A ladder of bounds on the lowest ¹A₁, ³A₁ and ³E levels of LiH₄⁵⁺ (centred tetrahedron, R = 1 bohr)

Two electrons move in the continuum around fixed nuclei: Li, H(2), H(3) and H(4) form a regular tetrahedron, at a distance R from H(1) at its centre, where R = 1. In atomic units Ĥ = h₁ + h₂ + 1/r₁₂, with h = −∇²/2 − 1/r_H(1) − 3/r_Li − 1/r_H(2) − 1/r_H(3) − 1/r_H(4). Energies omit the nuclear repulsion, 3·1/1 + 3/1 + 3·1/1.633 + 3·3/1.633 ≈ 13.348. The point group is C3v, with H(1) at (0, 0, 0.29), Li at (0, 0, −0.71) and H(2) at (0.94, 0, 0.62) and the others placed by symmetry. In each of the sectors ¹A₁ (totally symmetric), ³A₁ and ³E (transforming like x), the levels are E₀ ≤ E₁ ≤ …, with each multiplet counted once. Enclose E₀.

Bounds are rounded outwards (lower ones and ρ down, upper ones up). Percentage gaps come from the printed numbers.

The simplest bound unites the centres. With the hydrogen-like g_A = −∇²/2 − 7/r_A, h = (1/7)g_H(1) + (3/7)g_Li + (1/7)g_H(2) + (1/7)g_H(3) + (1/7)g_H(4), so dropping the repulsion and filling each g's shells gives at least −49 for singlets (1s²) and −30.625 for triplets (1s 2s). The states of h below −1.17 are counted by the eigenvalues above 1 of its Birman–Schwinger kernel. Expanding that in 1925 Sturmians, with a bound on the rest, shows that eigenvalue number 30 is at most 0.965, so there are only 29: 10×a₁ + 9×e + a₂. Gaussian orbitals |i⟩ approximate those, and 3×a₁ + 2×e more allow for correlation. Bounds on their residuals prove h ≥ Σ eᵢ|i⟩⟨i| − 1.17(1 − P), where P projects on all 36. These are the main ones used below, with their radius about the centre of charge, their mean inverse distance from each kind of centre (which shows where they sit) and their e:

orbital | √⟨r²⟩ | ⟨1/r_H(1)⟩ | ⟨1/r_Li⟩ | ⟨1/r_H(2)⟩ | e
1a₁ | 0.837 | 1.16 | 2.85 | 0.66 | −7.455
2a₁ | 1.02 | 1.56 | 1.14 | 0.97 | −5.088
1e | 1.30 | 0.94 | 0.81 | 0.84 | −3.899
3a₁ | 1.78 | 0.84 | 0.81 | 0.59 | −3.075
4a₁ | 1.7 | 0.76 | 0.81 | 0.67 | −2.767
2e | 1.7 | 0.69 | 0.77 | 0.69 | −2.700
3e | 1.9 | 0.62 | 0.56 | 0.59 | −2.347
5a₁ | 2.2 | 0.69 | 0.68 | 0.51 | −2.346
4e | 2.6 | 0.52 | 0.48 | 0.46 | −1.994

¹A₁ has 13·14/2 (a₁⊗a₁) + 11·12/2 (e⊗e) + 1·2/2 (a₂⊗a₂) = 158 configurations. ³A₁ has 13·12/2 (a₁⊗a₁) + 11·10/2 (e⊗e) = 133 configurations. ³E has 13·11 (a₁⊗e) + 11·10/2 (e⊗e) + 11·1 (e⊗a₂) = 209 configurations. Without repulsion a configuration has its bare energy, the sum of its e. A state with an electron outside P is only known to lie above −7.455 − 1.17 = −8.625, a ceiling on every bound from these orbitals. Bazley's projection restores part of the repulsion: by Cauchy–Schwarz, 1/r₁₂ is at least the operator that is (Q r₁₂ Q)⁻¹ on a set Q of configurations and 0 elsewhere, so that replacement lowers every level.

Alone in Q, a configuration is lifted by 1/⟨r₁₂⟩, which is less than its true ⟨1/r₁₂⟩, while the others stay at their bare energies. The lowest few are:

sector | configuration | bare | ⟨r₁₂⟩ | bare + 1/⟨r₁₂⟩ | ⟨1/r₁₂⟩
¹A₁ | (1a₁)² | −7.455 − 7.455 = −14.910 | 0.7687 | −13.61 | 1.78
¹A₁ | 1a₁ 2a₁ | −7.455 − 5.088 = −12.543 | 1.224 | −11.73 | 1.15
¹A₁ | 1a₁ 3a₁ | −7.455 − 3.075 = −10.530 | 1.669 | −9.93 | 0.844
¹A₁ | 1a₁ 4a₁ | −7.455 − 2.767 = −10.222 | 1.876 | −9.69 | 0.761
³A₁ | 1a₁ 2a₁ | −7.455 − 5.088 = −12.543 | 1.433 | −11.85 | 0.798
³A₁ | 1a₁ 3a₁ | −7.455 − 3.075 = −10.530 | 1.731 | −9.95 | 0.699
³A₁ | 1a₁ 4a₁ | −7.455 − 2.767 = −10.222 | 1.903 | −9.70 | 0.637
³A₁ | 1a₁ 5a₁ | −7.455 − 2.346 = −9.801 | 2.043 | −9.31 | 0.590
³E | 1a₁ 1e | −7.455 − 3.899 = −11.354 | 1.530 | −10.70 | 0.757
³E | 1a₁ 2e | −7.455 − 2.700 = −10.155 | 1.728 | −9.58 | 0.697
³E | 1a₁ 3e | −7.455 − 2.347 = −9.802 | 2.026 | −9.31 | 0.567
³E | 1a₁ 4e | −7.455 − 1.994 = −9.449 | 2.597 | −9.06 | 0.467

With Q made of all configurations of the lowest orbitals (26 s in all), each sector's first two levels are bounded as follows:

orbitals | size of Q in ¹A₁ | E₀ ≥ | E₁ ≥ | size of Q in ³A₁ | E₀ ≥ | E₁ ≥ | size of Q in ³E | E₀ ≥ | E₁ ≥
1 | 1 | −13.610 | −12.543 | 0 | −12.543 | −10.530 | 0 | −11.354 | −10.155
2 | 3 | −13.568 | −11.659 | 1 | −11.846 | −10.530 | 0 | −11.354 | −10.155
4 | 4 | −13.562 | −11.654 | 1 | −11.846 | −10.530 | 2 | −10.701 | −10.155
5 | 7 | −13.545 | −11.641 | 3 | −11.827 | −10.222 | 3 | −10.694 | −10.155
8 | 13 | −13.527 | −11.606 | 7 | −11.815 | −9.938 | 9 | −10.682 | −9.802
13 | 25 | −13.516 | −11.595 | 16 | −11.810 | −9.929 | 26 | −10.667 | −9.554
19 | 49 | −13.508 | −11.585 | 36 | −11.805 | −9.913 | 57 | −10.665 | −9.542
29 | 101 | −13.502 | −11.579 | 81 | −11.802 | −9.909 | 135 | −10.660 | −9.532
31 | 124 | −13.467 | −11.542 | 102 | −11.792 | −9.894 | 153 | −10.657 | −9.532
36 | 158 | −13.416 | −11.520 | 133 | −11.782 | −9.884 | 209 | −10.650 | −9.512

For a normalized ψ of K symmetrized correlated Gaussians, λ = ⟨Ĥ⟩ is an upper bound and r = (Ĥ − λ)ψ is the residual. If λ < ρ ≤ E₁, then (Ĥ − E₀)(Ĥ − ρ) ≥ 0, which gives Temple's E₀ ≥ λ − ‖r‖²/(ρ − λ). Even with half its kinetic energy, h is certified to stay above −13.1. So with T the electrons' kinetic energy and any s > 0, Ĥ + c ≥ (T + s)/2 for c = 26.2 + s/2. Dividing the product by Ĥ + c discounts the residual's short wavelengths, and gives the weighted bound E₀ ≥ λ − μ(ρ + c)/(ρ − λ) for a certified μ ≥ 2⟨r|(T + s)⁻¹|r⟩. Both norms are rounded up far enough to cover the rounding of λ.

¹A₁ has ρ = −11.52, s = 5 and c = 28.7:

K | λ | ‖r‖² | μ | Temple's bound | weighted bound | seconds
2 | −13.024 | 33.5 | 0.484 | −35.3 | −18.553 | 0.1
4 | −13.181 | 23.7 | 0.201 | −27.5 | −15.260 | 0.2
8 | −13.263 | 15.5 | 0.0704 | −22.16 | −13.957 | 0.5
16 | −13.291 | 9.02 | 0.0145 | −18.39 | −13.432 | 1.2
32 | −13.2963 | 4.02 | 0.00220 | −15.56 | −13.3176 | 3.5
64 | −13.29716 | 1.58 | 0.000253 | −14.187 | −13.29961 | 12
128 | −13.297241 | 0.562 | 2.35×10⁻⁵ | −13.614 | −13.297469 | 48

In the last row ρ − λ = 1.777241, so the weighted bound subtracts 2.35×10⁻⁵·17.18/1.777241 ≤ 0.000228.

³A₁ has ρ = −9.884, s = 5 and c = 28.7:

K | λ | ‖r‖² | μ | Temple's bound | weighted bound | seconds
2 | −11.531 | 26.4 | 0.405 | −27.6 | −16.158 | 0.1
4 | −11.670 | 18.5 | 0.156 | −22.1 | −13.314 | 0.3
8 | −11.734 | 12.8 | 0.0639 | −18.66 | −12.384 | 0.6
16 | −11.761 | 6.68 | 0.0140 | −15.32 | −11.902 | 1.5
32 | −11.7664 | 3.72 | 0.00264 | −13.75 | −11.7928 | 3.9
64 | −11.76743 | 1.41 | 0.000287 | −12.517 | −11.77030 | 13
128 | −11.767527 | 0.722 | 3.43×10⁻⁵ | −12.151 | −11.767870 | 50

In the last row ρ − λ = 1.883527, so the weighted bound subtracts 3.43×10⁻⁵·18.816/1.883527 ≤ 0.000343.

³E has ρ = −9.512, s = 5 and c = 28.7:

K | λ | ‖r‖² | μ | Temple's bound | weighted bound | seconds
2 | −10.388 | 22.4 | 0.383 | −36.0 | −18.778 | 0.1
4 | −10.526 | 16.1 | 0.145 | −26.5 | −13.270 | 0.2
8 | −10.596 | 11.1 | 0.0571 | −20.9 | −11.607 | 0.6
16 | −10.620 | 6.26 | 0.0153 | −16.27 | −10.885 | 1.5
32 | −10.6267 | 3.02 | 0.00309 | −13.34 | −10.6799 | 4.2
64 | −10.6278 | 1.52 | 0.000609 | −12.00 | −10.6383 | 14
128 | −10.62809 | 0.666 | 0.000103 | −11.225 | −10.62987 | 49

In the last row ρ − λ = 1.11609, so the weighted bound subtracts 0.000103·19.188/1.11609 ≤ 0.00178.

Here are the lower bounds together. In brackets is each one's gap to the best upper bound, relative to the ionization energy (the ion's ground energy, from a separate trial function, less this level's upper bound: −7.454 + 13.297 = 5.843 for ¹A₁, −7.454 + 11.767 = 4.313 for ³A₁, −7.454 + 10.628 = 3.174 for ³E).

method | ¹A₁ | ³A₁ | ³E
united centres | −49 (611%) | −30.625 (437%) | −30.625 (630%)
bare | −14.910 (28%) | −12.543 (18%) | −11.354 (23%)
Bazley, one configuration | −13.610 (5.4%) | −11.846 (1.8%) | −10.701 (2.3%)
Bazley, 36 orbitals | −13.416 (2.0%) | −11.782 (0.34%) | −10.650 (0.69%)
Temple | −13.614 (5.4%) | −12.151 (8.9%) | −11.225 (19%)
weighted | −13.297469 (0.0039%) | −11.767870 (0.0080%) | −10.62987 (0.056%)
E₀ ∈ | [−13.297469, −13.297241] | [−11.767870, −11.767527] | [−10.62987, −10.62809]

³A₁ − ¹A₁ is in [1.529371, 1.529942], and the first row whose bound on ³A₁ proves that order is "bare". ³E − ¹A₁ is in [2.667371, 2.669379], and the first row whose bound on ³E proves that order is "bare". Adding at least 13.348 for the centres puts ¹A₁ above 0.050, at least 7.272 above separated ground-state Li⁺ + H⁺ + H⁺ + H⁺ + H⁺ (at most −(3 − 5/16)² ≤ −7.222, by a screened 1s² trial function). Adding at least 13.348 for the centres puts ³A₁ above 1.580, at least 6.580 above separated ground-state Li²⁺ + H + H⁺ + H⁺ + H⁺ (−9/2 − 1/2 = −5). The lowest triplet is ³A₁, as the same methods give ³E ≥ −10.62987 and at least −8.625 in every other sector. The last trial functions have these means, which are not bounds (Σ runs over the electrons, and equivalent centres are averaged):

state | kinetic energy | r₁₂ | 1/r₁₂ | Σ1/r_H(1) | Σ1/r_Li | Σ1/r_H(2)
¹A₁ | 6.817 | 0.932 | 1.443 | 2.430 | 4.989 | 1.387
³A₁ | 6.705 | 1.51 | 0.750 | 2.614 | 3.902 | 1.634
³E | 5.972 | 1.65 | 0.692 | 2.041 | 3.568 | 1.515